Checking a proposed bound for the Ising model in a tilted field on a triangle with a tail

Each site has a spin ½ with Pauli matrices X, Y, Z, and a string is a product of these. A bound on the lowest eigenvalue E₀ is claimed by adding the numbered lines. Is the proof sound, and is the claim true?
  (a) H = −3Z₁Z₂ − Z₁Z₃ − Z₂Z₃ − Z₃Z₄ − 2X₁ − 2X₂ − 3X₃ − X₄ − 2Z₁ − 2Z₂ − Z₃ − Z₄
    (1) −2X₁ − 2Z₁ ≥ −2√2, as these anticommute
    (2) −2X₂ − 2Z₂ − 3Z₁Z₂ ≥ −√17, as these anticommute
    (3) −3X₃ − Z₃ ≥ −√10, as these anticommute
    (4) −Z₁Z₃ ≥ −1
    (5) −Z₂Z₃ ≥ −1
    (6) −X₄ − Z₄ ≥ −√2, as these anticommute
    (7) −Z₃Z₄ ≥ −1
    Claim: E₀ ≥ −3 − 3√2 − √10 − √17
  (b) H = −3Z₁Z₂ − Z₁Z₃ − Z₂Z₃ − 3Z₃Z₄ − X₁ − X₂ − 4X₃ − X₄ − Z₁ − Z₂ − Z₃ − 2Z₄
    (1) −X₁ − Z₁ ≥ −√2, as these anticommute
    (2) −X₂ − 3Z₁Z₂ ≥ −√10, as these anticommute
    (3) −Z₂ ≥ −1
    (4) −4X₃ − Z₃ − 3Z₃Z₄ ≥ −√26, as these anticommute
    (5) −Z₁Z₃ ≥ −1
    (6) −Z₂Z₃ ≥ −1
    (7) −X₄ − 2Z₄ ≥ −√5, as these anticommute
    Claim: E₀ ≥ −3 − √2 − √5 − √10 − √26

Proved bounds are rounded outwards (lower ones down, upper ones up). Percentages come from the rounded numbers as printed.

(a) Line by line:
(1) (−2X₁ − 2Z₁)² = 8, so the minimum is −2√2.
(2) Z₂ and Z₁Z₂ commute, and leave the cross term 2(−2Z₂)(−3Z₁Z₂) = 12Z₁. The square is 17 + 12Z₁, so the minimum is −√29, not −√17.
(3) (−3X₃ − Z₃)² = 10, so the minimum is −√10.
(4) (−Z₁Z₃)² = 1, so the minimum is −1.
(5) (−Z₂Z₃)² = 1, so the minimum is −1.
(6) (−X₄ − Z₄)² = 2, so the minimum is −√2.
(7) (−Z₃Z₄)² = 1, so the minimum is −1.
The left sides add up to H. With line (2) corrected, the argument proves only E₀ ≥ −2√2 − √29 − √10 − 1 − 1 − √2 − 1 = −3 − 3√2 − √10 − √29 ≥ −15.7901, against the claimed −3 − 3√2 − √10 − √17 ≈ −14.5280.

For an upper bound, take these blocks side by side (unnormalized, with Z = 1 on ↑):
  5|↑⟩ + |↓⟩ on site 1, with ⟨X₁⟩ = 5/13, ⟨Z₁⟩ = 12/13
  5|↑⟩ + |↓⟩ on site 2, with ⟨X₂⟩ = 5/13, ⟨Z₂⟩ = 12/13
  3|↑⟩ + |↓⟩ on site 3, with ⟨X₃⟩ = 3/5, ⟨Z₃⟩ = 4/5
  4|↑⟩ + |↓⟩ on site 4, with ⟨X₄⟩ = 8/17, ⟨Z₄⟩ = 15/17
A term's mean is the product of its parts' means in the blocks. This gives ⟨H⟩ = −3·(12/13)·(12/13) − (12/13)·(4/5) − (12/13)·(4/5) − (4/5)·(15/17) − 2·(5/13) − 2·(5/13) − 3·(3/5) − 8/17 − 2·(12/13) − 2·(12/13) − 4/5 − 15/17 ≤ −13.9227. That does not contradict the claim.

On any set of mutually anticommuting strings P, Σ⟨P⟩² ≤ 1, because the operator Σ⟨P⟩P has the mean Σ⟨P⟩² and squares to that same number. These inequalities can be added with weights. The weighted sets
  5 × {X₁, Z₁}
  5 × {X₂, Z₂}
  4 × {Z₁Z₂, X₁}
  4 × {Z₁Z₂, X₂}
  3 × {X₃, Z₃}
  3 × {Z₁Z₃, X₃}
  3 × {Z₂Z₃, X₃}
  3 × {X₄, Z₄}
  2 × {Z₃Z₄, X₃}
  1 × {Z₃Z₄, X₄}
add up to 8⟨Z₁Z₂⟩² + 3⟨Z₁Z₃⟩² + 3⟨Z₂Z₃⟩² + 3⟨Z₃Z₄⟩² + 9⟨X₁⟩² + 9⟨X₂⟩² + 11⟨X₃⟩² + 4⟨X₄⟩² + 5⟨Z₁⟩² + 5⟨Z₂⟩² + 3⟨Z₃⟩² + 3⟨Z₄⟩² ≤ 33. By Cauchy–Schwarz, with each squared coupling divided by its coefficient in that sum,
  ⟨H⟩² ≤ 33·(9/8 + 1/3 + 1/3 + 1/3 + 4/9 + 4/9 + 9/11 + 1/4 + 4/5 + 4/5 + 1/3 + 1/3) = 25141/120,
so E₀ ≥ −14.4745. The claim is true, though its proof was not sound.

Hence −14.4745 ≤ E₀ ≤ −13.9227, a gap of 4.0% of the trial energy's depth below the spectrum's mean (at 0). Numerically (uncertified) E₀ ≈ −13.9657, so the lower bound has 92% of the slack.

(b) Line by line:
(1) (−X₁ − Z₁)² = 2, so the minimum is −√2.
(2) (−X₂ − 3Z₁Z₂)² = 10, so the minimum is −√10.
(3) (−Z₂)² = 1, so the minimum is −1.
(4) Z₃ and Z₃Z₄ commute, and leave the cross term 2(−Z₃)(−3Z₃Z₄) = 6Z₄. The square is 26 + 6Z₄, so the minimum is −4√2, not −√26.
(5) (−Z₁Z₃)² = 1, so the minimum is −1.
(6) (−Z₂Z₃)² = 1, so the minimum is −1.
(7) (−X₄ − 2Z₄)² = 5, so the minimum is −√5.
The left sides add up to H. With line (4) corrected, the argument proves only E₀ ≥ −√2 − √10 − 1 − 4√2 − 1 − 1 − √5 = −3 − 5√2 − √5 − √10 ≥ −15.4695, against the claimed −3 − √2 − √5 − √10 − √26 ≈ −14.9116.

For an upper bound, take these blocks side by side:
  7|↑⟩ + |↓⟩ on site 1, with ⟨X₁⟩ = 7/25, ⟨Z₁⟩ = 24/25
  7|↑⟩ + |↓⟩ on site 2, with ⟨X₂⟩ = 7/25, ⟨Z₂⟩ = 24/25
  3|↑⟩ + |↓⟩ on site 3, with ⟨X₃⟩ = 3/5, ⟨Z₃⟩ = 4/5
  7|↑⟩ + |↓⟩ on site 4, with ⟨X₄⟩ = 7/25, ⟨Z₄⟩ = 24/25
This gives ⟨H⟩ = −3·(24/25)·(24/25) − (24/25)·(4/5) − (24/25)·(4/5) − 3·(4/5)·(24/25) − 7/25 − 7/25 − 4·(3/5) − 7/25 − 24/25 − 24/25 − 4/5 − 2·(24/25) = −14.4848. That does not contradict the claim.

The weighted sets
  2 × {X₁, Z₁}
  2 × {X₂, Z₂}
  3 × {Z₁Z₂, X₁}
  3 × {Z₁Z₂, X₂}
  2 × {X₃, Z₃}
  2 × {Z₁Z₃, X₃}
  2 × {Z₂Z₃, X₃}
  4 × {X₄, Z₄}
  7 × {Z₃Z₄, X₃}
add up to 6⟨Z₁Z₂⟩² + 2⟨Z₁Z₃⟩² + 2⟨Z₂Z₃⟩² + 7⟨Z₃Z₄⟩² + 5⟨X₁⟩² + 5⟨X₂⟩² + 13⟨X₃⟩² + 4⟨X₄⟩² + 2⟨Z₁⟩² + 2⟨Z₂⟩² + 2⟨Z₃⟩² + 4⟨Z₄⟩² ≤ 27. By Cauchy–Schwarz,
  ⟨H⟩² ≤ 27·(9/6 + 1/2 + 1/2 + 9/7 + 1/5 + 1/5 + 16/13 + 1/4 + 1/2 + 1/2 + 1/2 + 4/4) = 401301/1820,
so E₀ ≥ −14.8491. The claim is true, though its proof was not sound.

Hence −14.8491 ≤ E₀ ≤ −14.4848, a gap of 2.5% of the trial energy's depth below the spectrum's mean (at 0). Numerically E₀ ≈ −14.5420, so the lower bound has 84% of the slack.